Exactly solvable pieces for the SU(4) Heisenberg model on the trellis lattice with centred triangles, J = (1, 1, 1, 1, 1)

SU(4) spins, each with four colours, sit on the infinite trellis lattice with centred triangles. Its 2D cell has four sites (A1, A2, B1, B2), and A1(1,0) is A1 shifted by (1,0) cells. Each cell's eleven bonds form five symmetry classes:
class 1, J₁ = 1: A1–A1(1,0), A2–A2(1,0) (making chains)
class 2, J₂ = 1: A1–A2, A1–A2(1,0) (making chains)
class 3, J₃ = 1: A1–A2(0,1) (making dimers)
class 4, J₄ = 1: A1–B1, A2–B2 (spokes, making dimers)
class 5, J₅ = 1: A1–B2, A1–B2(1,0), A2–B1, A2–B1(−1,0) (spokes, making chains)
H = Σ J Pᵢⱼ counts each bond once, and Pᵢⱼ swaps two sites' colours. Bound the ground-state energy per site, e.

Decimal bounds are rounded outwards (lower ones down, upper ones up). Gaps and percentages come from the printed numbers.

Let pₖ be the mean of ⟨P⟩ over class k. The classes have 1/2, 1/2, 1/4, 1/2 and 1 bonds per site, so e = (1/2)p₁ + (1/2)p₂ + (1/4)p₃ + (1/2)p₄ + p₅. An operator inequality on a small piece, averaged over its symmetry copies, constrains p₁, p₂, p₃, p₄ and p₅ in any state. Minimizing e under such constraints gives a lower bound. A piece's sites are numbered as listed. The sum C of all swaps within a set equals Σ (column − row) over the boxes of its Young diagram, which has at most four rows, and subsets' diagrams combine by the Littlewood–Richardson rule. Diagrams are given by row lengths, in the order of the C terms.

Single bonds allow −1 ≤ p₁, p₂, p₃, p₄, p₅ ≤ 1, so e ≥ −11/4, with the optimum p = (−1, −1, −1, −1, −1).

Stars.
(a) On the five-arm star {A1, B1, B2, A1(1,0), A1(−1,0), B2(1,0)}, P₁₂+P₁₃+P₁₄+P₁₅+P₁₆ = C(1…6) − C(2…6) has minimum −3, at [2,2,1,1] [2,2,1] (C = −5, −2) and [3,1³] [3,1,1] (C = −3, 0), and next −2, for example at [3,2,1] [3,2] (C = 0, 2). Its bonds 1–4, 1–5 (class 1), 1–2 (class 4) and 1–3, 1–6 (class 5) give 2p₁ + p₄ + 2p₅ ≥ −3, which the last optimum's −5 violates.
(b) On the six-arm star {A1, A2, B1, B2, A2(1,0), A2(0,1), B2(1,0)}, P₁₂+P₁₃+P₁₄+P₁₅+P₁₆+P₁₇ = C(1…7) − C(2…7) has minimum −3, at [2³,1] [2³] (C = −6, −3), [3,2,1,1] [3,2,1] (C = −3, 0) and [4,1³] [4,1,1] (C = 0, 3), and next −2. Its bonds 1–2, 1–5 (class 2), 1–6 (class 3), 1–3 (class 4) and 1–4, 1–7 (class 5) give 2p₂ + p₃ + p₄ + 2p₅ ≥ −3, which the last optimum's −6 violates.
By (a) and (b), e = (1/4)(2p₁ + p₄ + 2p₅) + (1/4)(2p₂ + p₃ + p₄ + 2p₅) ≥ −3/4 − 3/4 = −3/2, now at p = (0, 0, 0, −1, −1).

Simplices gain nothing, as p = (0, 0, 0, −1, −1) still satisfies all 4 inequalities kept for these pieces, which aren't listed here.

Complete multipartite pieces gain nothing, as p = (0, 0, 0, −1, −1) still satisfies all 7 inequalities kept for these pieces, which aren't listed here.

Pieces with weighted inner bonds.
(c) On the tetrahedron {B1, A1, A2, A2(1,0)}, 3(P₁₂+P₁₃+P₁₄) − (P₂₃+P₂₄+P₃₄) = 3C(1…4) − 4C(2…4) has minimum −6, at [1⁴] [1³] (C = −6, −3), [2,1,1] [2,1] (C = −2, 0) and [3,1] [3] (C = 2, 3), and next 0. Its bonds 3–4 (class 1), 2–3, 2–4 (class 2), 1–2 (class 4) and 1–3, 1–4 (class 5), counted with their weights, give −p₁ − 2p₂ + 3p₄ + 6p₅ ≥ −6, which the last optimum's −9 violates.
The new optimum also rests on pieces of an earlier kind.
(d) The five-arm star {A1, A2, B1, B2, A2(1,0), B2(1,0)} has the levels of (a). Its bonds 1–2, 1–5 (class 2), 1–3 (class 4) and 1–4, 1–6 (class 5) give 2p₂ + p₄ + 2p₅ ≥ −3, which the last optimum's −3 just meets.
(e) On the seven-arm star {A1, A2, B1, B2, A1(1,0), A1(−1,0), A2(1,0), B2(1,0)}, P₁₂+P₁₃+P₁₄+P₁₅+P₁₆+P₁₇+P₁₈ = C(1…8) − C(2…8) has minimum −3, at [3,2,2,1] [3,2,2] (C = −4, −1), [3,3,1,1] [3,3,1] (C = −2, 1), [4,2,1,1] [4,2,1] (C = 0, 3) and others, and next −2. Its bonds 1–5, 1–6 (class 1), 1–2, 1–7 (class 2), 1–3 (class 4) and 1–4, 1–8 (class 5) give 2p₁ + 2p₂ + p₄ + 2p₅ ≥ −3, which the last optimum's −3 just meets.
(f) On the eight-arm star {A1, A2, B1, B2, A1(1,0), A1(−1,0), A2(1,0), A2(0,1), B2(1,0)}, P₁₂+P₁₃+P₁₄+P₁₅+P₁₆+P₁₇+P₁₈+P₁₉ = C(1…9) − C(2…9) has minimum −3, at [3,3,2,1] [3,3,2] (C = −3, 0), [4,2,2,1] [4,2,2] (C = −1, 2), [4,3,1,1] [4,3,1] (C = 1, 4) and others, and next −2. Its bonds 1–5, 1–6 (class 1), 1–2, 1–7 (class 2), 1–8 (class 3), 1–3 (class 4) and 1–4, 1–9 (class 5) give 2p₁ + 2p₂ + p₃ + p₄ + 2p₅ ≥ −3, which the last optimum's −3 just meets.
By (d), (e), (f) and (c), e = (1/32)(2p₂ + p₄ + 2p₅) + (1/32)(2p₁ + 2p₂ + p₄ + 2p₅) + (1/4)(2p₁ + 2p₂ + p₃ + p₄ + 2p₅) + (1/16)(−p₁ − 2p₂ + 3p₄ + 6p₅) ≥ −3/32 − 3/32 − 3/4 − 3/8 = −21/16, now at p = (0, −3/8, 0, −1, −5/8).

Trial states give upper bounds.
A group of n sites, antisymmetrized in n colours, has P = −1 inside. Between groups of n and m sites with s colours in common, ⟨P⟩ = s/(nm).
Colour {A1, A1(1,0), B2(1,0)} with 1,2,3, {A2, B1, A2(1,0)} with 1,2,4, {B2, A1(−1,0), B1(−1,0)} with 2,3,4 and {B1(0,1), A2(1,1), B2(1,1)} with 1,3,4, and repeat by (3,0) and (1,−1). Then p₁ = (2 × (−1) + 4 × 2/9)/6 = −5/27, p₂ = 2/9, p₃ = 2/9, p₄ = (2 × (−1) + 4 × 2/9)/6 = −5/27 and p₅ = (6 × (−1) + 6 × 2/9)/12 = −7/18, so e ≤ −11/27 < −0.4074.
Colour {A1, A2, B1, B2} with 1,2,3,4, and repeat in every cell. Then p₁ = 1/4, p₂ = (−1 + 1/4)/2 = −3/8, p₃ = 1/4, p₄ = −1 and p₅ = (2 × (−1) + 2 × 1/4)/4 = −3/8, so e ≤ −7/8 = −0.875.
Random colours have e = 11/16, and the second state gains 25/16 on that.

Each row keeps the pieces above it, except in the last column. Gaps run from the exact fractions above to the −7/8 of the second state, relative to that gain.
pieces added | inequalities kept for these pieces (the strongest for each left side) | e ≥ | gap | e ≥ from these and single bonds
single bonds | 10 | −2.7500 | 120% | −2.7500
stars | 70 | −1.5000 | 40% | −1.5000
simplices | 4 | −1.5000 | 40% | −2.7500
complete multipartite pieces | 7 | −1.5000 | 40% | −1.7500
pieces with weighted inner bonds | 273 | −1.3125 | 28% | −1.9914
The last column also rests on:
  2p₁ + 2p₂ + 2p₄ + 2p₅ ≥ −4, from equal weights on the complete bipartite graph of 2 + 4 sites {A1, A2, B1, B2, A1(−1,0), A2(1,0)}
  2p₂ − p₄ + 2p₅ ≥ −3, from weights 2 (1–2, 1–3) and −1 (2–3) on the triangle {A1, A2, B2}
  −p₁ + 4p₅ ≥ −3, from weights 2 (1–2, 1–3) and −1 (2–3) on the triangle {B1, A2, A2(1,0)}
  2p₁ + p₂ + 4p₄ + 4p₅ ≥ −7, from weights 2 (1–3, 1–4, 1–5, 2–3, 2–4, 2–5) and −1 (1–2) on the 5-site piece {A1, A2, B1, B2, A1(−1,0)}
  4p₁ + 3p₂ + 2p₄ + 2p₅ ≥ −7, from weights 2 (1–3, 1–4, 1–5, 2–3, 2–4, 2–5) and −1 (1–2) on the 5-site piece {A1, A2, B1, A1(−1,0), A2(1,0)}
  for complete multipartite pieces, e = (1/4)p₃ + (1/2)p₅ + (1/4)(2p₁ + 2p₂ + 2p₄ + 2p₅) ≥ −1/4 − 1/2 − 1 = −7/4
  for pieces with weighted inner bonds, e = (1/4)p₃ + (3/58)(2p₂ − p₄ + 2p₅) + (5/58)(−p₁ + 4p₅) + (5/58)(2p₁ + p₂ + 4p₄ + 4p₅) + (3/29)(4p₁ + 3p₂ + 2p₄ + 2p₅) ≥ −1/4 − 9/58 − 15/58 − 35/58 − 21/29 = −231/116
Of the inequalities kept in all rows together, 343 aren't printed above, as no bound in the table needs them.

So −1.3125 ≤ e ≤ −0.8750. The second state leaves slack 1/2 in (d), 1 in (e), 5/4 in (f) and 5/4 in (c). Multiplied by 1/32, 1/32, 1/4 and 1/16, that is 4%, 7%, 71% and 18% of the gap of 7/16. With e ≤ −7/8, single bonds and the lettered inequalities force p₁ ≤ 0.778; p₅ ≤ 0.250.

Varying J₃ alone needs no new inequality. The bound is then a broken line:
J₃ | optimal p | e ≥
0 to 5/4 | (0, −3/8, 0, −1, −5/8) | −21/16
5/4 to 2 | (0, 0, −1, −1, −1/2) | −1 − (1/4)J₃